Cutting planes from counting electrons and coupling spins: 5 electrons in 6 orbitals of Si₄⁻ as a straight chain with spacing 2.75 Å

Si₄⁻, as a straight chain with spacing 2.75 Å. It lies along z. We keep 5 electrons in 6 localized ROHF/cc-pVDZ orbitals of the doublet, and freeze the other 52. Filled in the mean field: 1 = s(Si1), 2 = πx(Si1–Si2). Half filled: 3 = py(Si1) + py(Si2) − py(Si3) − py(Si4). Empty: 4 = πx*(Si1–Si2), 5 = πy*(Si1–Si2), 6 = πy*(Si3–Si4).

H = Σ h_pq E_pq + ½ Σ (pq|rs)(E_pq E_rs − δ_qr E_ps), where E_pq = a_p†a_q + b_p†b_q, and a and b annihilate up and down electrons. Our bounds are for this finite model, defined by these rounded integrals, with h_pq = h_qp, (pq|rs) = (qp|rs) = (rs|pq) and all others zero. All energies are in millihartree.
h11 = −1513, h22 = −1102, h33 = −699, h44 = −828, h55 = −1061, h66 = −283, h24 = −149, h35 = −202, h36 = 104, h56 = 36
(11|11) = 411, (11|22) = 307, (11|33) = 157, (11|44) = 215, (11|55) = 322, (11|66) = 74, (22|22) = 285, (22|33) = 162, (22|44) = 236, (22|55) = 262, (22|66) = 83, (33|33) = 193, (33|44) = 190, (33|55) = 176, (33|66) = 176, (44|44) = 311, (44|55) = 228, (44|66) = 110, (55|55) = 299, (55|66) = 90, (66|66) = 299
(12|12) = 54, (13|13) = 12, (14|14) = 21, (15|15) = 63, (23|23) = 5, (24|24) = 61, (25|25) = 12, (34|34) = 5, (35|35) = 43, (36|36) = 43, (45|45) = 8, (56|56) = 4
(11|24) = 80, (11|35) = 77, (11|36) = −26, (11|56) = −11, (22|24) = 39, (22|35) = 39, (22|36) = −28, (22|56) = −2, (33|24) = −18, (33|35) = −17, (33|36) = −17, (33|56) = 8, (44|24) = −43, (44|35) = −15, (44|36) = −37, (44|56) = 11, (55|24) = 33, (55|35) = 47, (55|36) = −31, (55|56) = −3, (66|24) = −17, (66|35) = −31, (66|36) = 47, (66|56) = −3
(12|14) = 33, (13|15) = 26, (13|16) = −2, (15|16) = −5, (23|25) = 5, (23|26) = −1, (23|34) = −1, (23|45) = 6, (24|35) = 39, (24|36) = 6, (24|56) = −10, (25|26) = −1, (25|34) = 4, (25|45) = 5, (25|46) = −1, (26|45) = −1, (34|45) = −3, (34|46) = −1, (35|36) = 2, (35|56) = −10, (36|56) = −10, (45|46) = 1

How far can a lower bound on the energy E of the lowest doublet be raised by linear inequalities that can be derived by hand, with no new matrix conditions? The variational 2-RDM (two-electron reduced density matrix) lower bound, or bootstrap, is a semidefinite program. Its unknowns are the one- and two-body moments (expectation values), and it minimizes ⟨H⟩ under conditions that the true state meets. The moments that it finds, the minimizer, need not be those of any state. They can be taken real, and averaged over spin rotations and the changes of orbitals' signs that leave H unchanged. For an open shell, averaging over rotations makes the program smaller but the bound weaker. We start with the sum rules ⟨N⟩ = 5, ⟨E_pq N⟩ = 5⟨E_pq⟩ and ⟨S²⟩ = ¾, and with ⟨O†O⟩ ≥ 0 for every O that removes two electrons (the P condition), adds two (Q) or moves one (G). At each step we try several further conditions, and keep the cheapest that gains at least half as much as the best.

For orbital 1, say, α1 = a1†a1, β1 = b1†b1, α1′ = 1 − α1, n1 = E11, m1 = 2 − n1, q1 = n1 − 1, S1 is its spin, and z1, s1 and d1 project on zero, single and double occupation. A configuration lists the number of electrons in each orbital. The upper bound comes from a trial state, here the lowest doublet eigenvector, at −3531.236. Its main configurations, with their weights rounded down, are 221000 72.5%, 210110 8.7%, 220010 6.3%, 211100 6.0%, 201200 4.2%, 200210 1.1%. Numbers are computed in floating point unless they are called proved. Proved bounds are rounded outwards. Unproved energies and gains can be off by 1 in their last digit, as we round them so that they add up. Working uses the printed numbers, an expectation value given without working uses the unrounded moments, and a 0 may be a small number rounded.

Step 1. P, Q and G give −3540.794, which leaves a gap of 9.558. We show a few of the moments, rounded, in units of 10⁻⁴. We mostly pick ones that differ a lot from the trial state's, or that a test below depends on.
moment | meaning | trial state | minimizer
q3 | excess electrons in orbital 3 | −1621 | 358
m2n4 | holes in πx(Si1–Si2) times electrons in πx*(Si1–Si2) | 3639 | 4223
S1·S2 | spin correlation of s(Si1) and πx(Si1–Si2) | 0 | 35
S3·S4 | spin correlation of orbital 3 and πx*(Si1–Si2) | −218 | −513
S3·S5 | spin correlation of orbital 3 and πy*(Si1–Si2) | 0 | −1030
S4·S5 | spin correlation of πx*(Si1–Si2) and πy*(Si1–Si2) | −296 | −481
E53 | an electron from orbital 3 to πy*(Si1–Si2) | 3117 | 3705
Against the trial state, the minimizer changes the terms of H that move no electrons by +13.10. Among the others, it saves most on moving an electron from orbital 3 to πy*(Si1–Si2) (−23.33), then two electrons from πx(Si1–Si2) and orbital 3 to πx*(Si1–Si2) and πy*(Si1–Si2) (−8.94).

To find the numbered tests, we scan thousands of simple inequalities at the minimizer, and pick a few that it breaks, favouring short ones with a large estimated gain. For contrast, we sometimes add one that it meets.

(1) While πx*(Si1–Si2) holds one electron, the other orbitals have spin 0 or 1, to make ½ in all. Then S4·S = ½(S² + S4² − (S − S4)²) is ¾ or −¼. So S4·S ≥ −¼ s4.
⟨S4·S⟩ = ⟨¾ s4 + S1·S4 + S2·S4 + S3·S4 + S4·S5 + S4·S6⟩ = ¾(1331) + (−5) + (−565) + (−513) + (−481) + (−5) ≈ −571
⟨¼ s4 + S4·S⟩ = ¼(1331) + (−571) ≈ −238, which is impossible. The trial state gives 41. Mixing in 238/279 ≈ 85% of the trial state would repair it, so alone it can close at most that much of the gap.

(2) An orbital that is empty or doubly occupied acts as a spin ½ (Anderson's pseudospin), which adding a pair flips. W = ¼[(n2 − 1)(n3 − 1) + (E23² + E32²)] is a product of the pseudospins of πx(Si1–Si2) and orbital 3. It is ¼ or −¾ if neither is singly occupied, and otherwise 0. So W ≤ ¼(1 − s3).
⟨¼(1 − s3) − W⟩ = ⟨¼ − ¼ q3 − ¼ s3 + ¼ m2q3 − ½ E32²⟩ = 2500 − ¼(358) − ¼(8232) + ¼(−551) − ½(−1) ≈ 215, so it holds. The trial state gives 498.

(3) The spin of πx(Si1–Si2) can couple to s(Si1) only while that holds one electron, and S1·S2 is −¾ in a singlet and ¼ in a triplet. So S1·S2 ≤ ¼ s1.
⟨¼ s1 − S1·S2⟩ = ¼(1) − 35 ≈ −35, which is impossible. The trial state gives 0.

(4) X = m2 − n4, or 2 less the electrons in πx(Si1–Si2) and πx*(Si1–Si2), takes integer values, so X² ≥ X.
⟨X⟩ = ⟨m2 − n4⟩ = 5409 − 2488 = 2921
⟨X²⟩ = ⟨m2 + n4 + 2 z2 + 2 d4 − 2 m2n4⟩ = 5409 + 2488 + 2(411) + 2(578) − 2(4223) = 1429
⟨½X(X − 1)⟩ = ½(1429) − ½(2921) = −746, which is impossible. The trial state gives 32.

A triangle inequality says that the probabilities of an occupation pattern on three spin orbitals and of its opposite have a nonnegative sum.
A condition's cost is its number of Lagrange multipliers: one for an equation or inequality, and r(r + 1)/2 for each spin block with r rows, which makes 2034 for P, Q and G. Its gain is the rise in the bound when we add it and solve again.
condition | cost | gain
(1) alone | 1 | 0.052
(3) alone | 1 | 0.090
(4) alone | 1 | 1.459
(1), (3) and (4) | 3 | 1.507
(1) for every choice of orbitals | 6 | 0.052
(4) for every choice of orbitals | 15 | 1.606
(2) for every choice of orbitals | 30 | 0.000
(3) for every choice of orbitals | 30 | 0.100
all triangle inequalities | 440 | 1.183
We keep (4) alone, and the gap falls to 8.099.

Step 2.
moment | meaning | trial state | minimizer
q3 | excess electrons in orbital 3 | −1621 | 319
z1 | s(Si1) empty | 64 | 129
m2n4 | holes in πx(Si1–Si2) times electrons in πx*(Si1–Si2) | 3639 | 3839
S3·S5 | spin correlation of orbital 3 and πy*(Si1–Si2) | 0 | −1101
E53 | an electron from orbital 3 to πy*(Si1–Si2) | 3117 | 3586

(5) X = β1′ + α2′ + β2′ − α4 − β4 takes integer values, so X(X − 1) ≥ 0.
⟨½X(X − 1)⟩ = ⟨α4 + β4 + β1′α2′ + β1′β2′ − β1′α4 − β1′β4 + α2′β2′ − α2′α4 − β2′α4 − α2′β4 − β2′β4 + α4β4⟩ = 1193 + 1193 + 23 + 29 − 95 − 99 + 809 − 1193 − 727 − 727 − 1193 + 645 = −142, which is impossible. The trial state gives 20.5.

(6) W = S1·S6 − 3 S1·S5 vanishes unless s(Si1) has an unpaired electron. If only orbital 6 has one too, W ≥ −¾, and if only 5 has, W ≥ −¾. If both have, W is −½ in the quartet and ½ ± ½√13 in the doublets. So, rounding down, W ≥ −(11/8) s1.
⟨(11/8) s1 + S1·S6 − 3 S1·S5⟩ = (11/8)(1) + 0 − 3(15) ≈ −44, which is impossible. The trial state gives 0.

condition | cost | gain
(5) alone | 1 | 0.381
(6) alone | 1 | 0.042
(5) and (6) | 2 | 0.381
(3) for every choice of orbitals | 30 | 0.098
(5) for every choice of orbitals | 60 | 0.381
(6) for every choice of orbitals | 120 | 0.095
all triangle inequalities | 440 | 0.408
We keep (5) alone, and the gap falls to 7.718.

Step 3.
moment | meaning | trial state | minimizer
n4 | electrons in πx*(Si1–Si2) | 2573 | 2402
q3 | excess electrons in orbital 3 | −1621 | 265
z1 | s(Si1) empty | 64 | 110
S3·S5 | spin correlation of orbital 3 and πy*(Si1–Si2) | 0 | −1143
E53 | an electron from orbital 3 to πy*(Si1–Si2) | 3117 | 3552

(7) X = α1′ + β2′ − β4 takes integer values, so X(X − 1) ≥ 0.
⟨½X(X − 1)⟩ = ⟨β4 + α1′β2′ − α1′β4 − β2′β4⟩ = 1201 + 35 − 77 − 1200 = −41, which is impossible. The trial state gives 62. So alone it can close at most 41/103 ≈ 40% of the gap.

(8) W = S1·S4 − 2 S1·S2 vanishes unless s(Si1) has an unpaired electron. If only orbital 4 has one too, W ≥ −¾, and if only 2 has, W ≥ −½. If both have, W is −¼ in the quartet and ¼ ± ½√7 in the doublets. So, rounding down, W ≥ −(9/8) s1.
⟨(9/8) s1 + S1·S4 − 2 S1·S2⟩ = (9/8)(1) + (−2) − 2(30) ≈ −61, which is impossible. The trial state gives 0.

condition | cost | gain
(7) alone | 1 | 0.059
(8) alone | 1 | 0.048
(3) for every choice of orbitals | 30 | 0.057
(7) for every choice of orbitals | 60 | 0.080
(8) for every choice of orbitals | 120 | 0.067
all triangle inequalities | 440 | 0.132
We keep (7) for every choice of orbitals, and the gap falls to 7.638.

In one more step we solve with 6 conditions, but the one that we would keep narrows the gap by under 1%. We stop without it.

Erdahl's T1 condition is ⟨O†O + OO†⟩ ≥ 0 for any sum O of products of three annihilators. The three-body terms cancel. T2 is like T1, but for products of a creator followed by two annihilators. T2′ extends T2 by letting each of its two squares add its own single annihilators, on any of the same orbitals, to O.
These three additions cost 62, and close 20% of the gap. Leaving out each addition in turn would lose 0.000, 0.113 and 0.080. So (4) could now be dropped. For comparison, P, Q and G would leave 5.739 with all of T1 at a cost of 2695, or 3.184 with all of T2′ at a cost of 30201. On top of all of T2′, our inequalities would still gain 1.342, so it doesn't imply them all.

For the member of the multiplet with Sz = S, which S₊ annihilates, instead of the average over rotations, P, Q and G alone would cost 5772 and leave an energy gap of 3.374.

For the conditions that we kept, the Lagrange multipliers write H as a constant plus terms with nonnegative expectation values (a sum-of-squares certificate, too long to print). Rounding them and the trial state, checking in exact arithmetic and rounding the result outwards proves −3538.875 ≤ E ≤ −3531.236.
Evaluating the certificate in the trial state shows where the remaining gap is, rounded so as to add up: 1.691 in P, 1.085 in Q, 4.576 in G, 0.073 in (5) and 0.213 in (7) for every choice of orbitals. The other condition has under 0.001.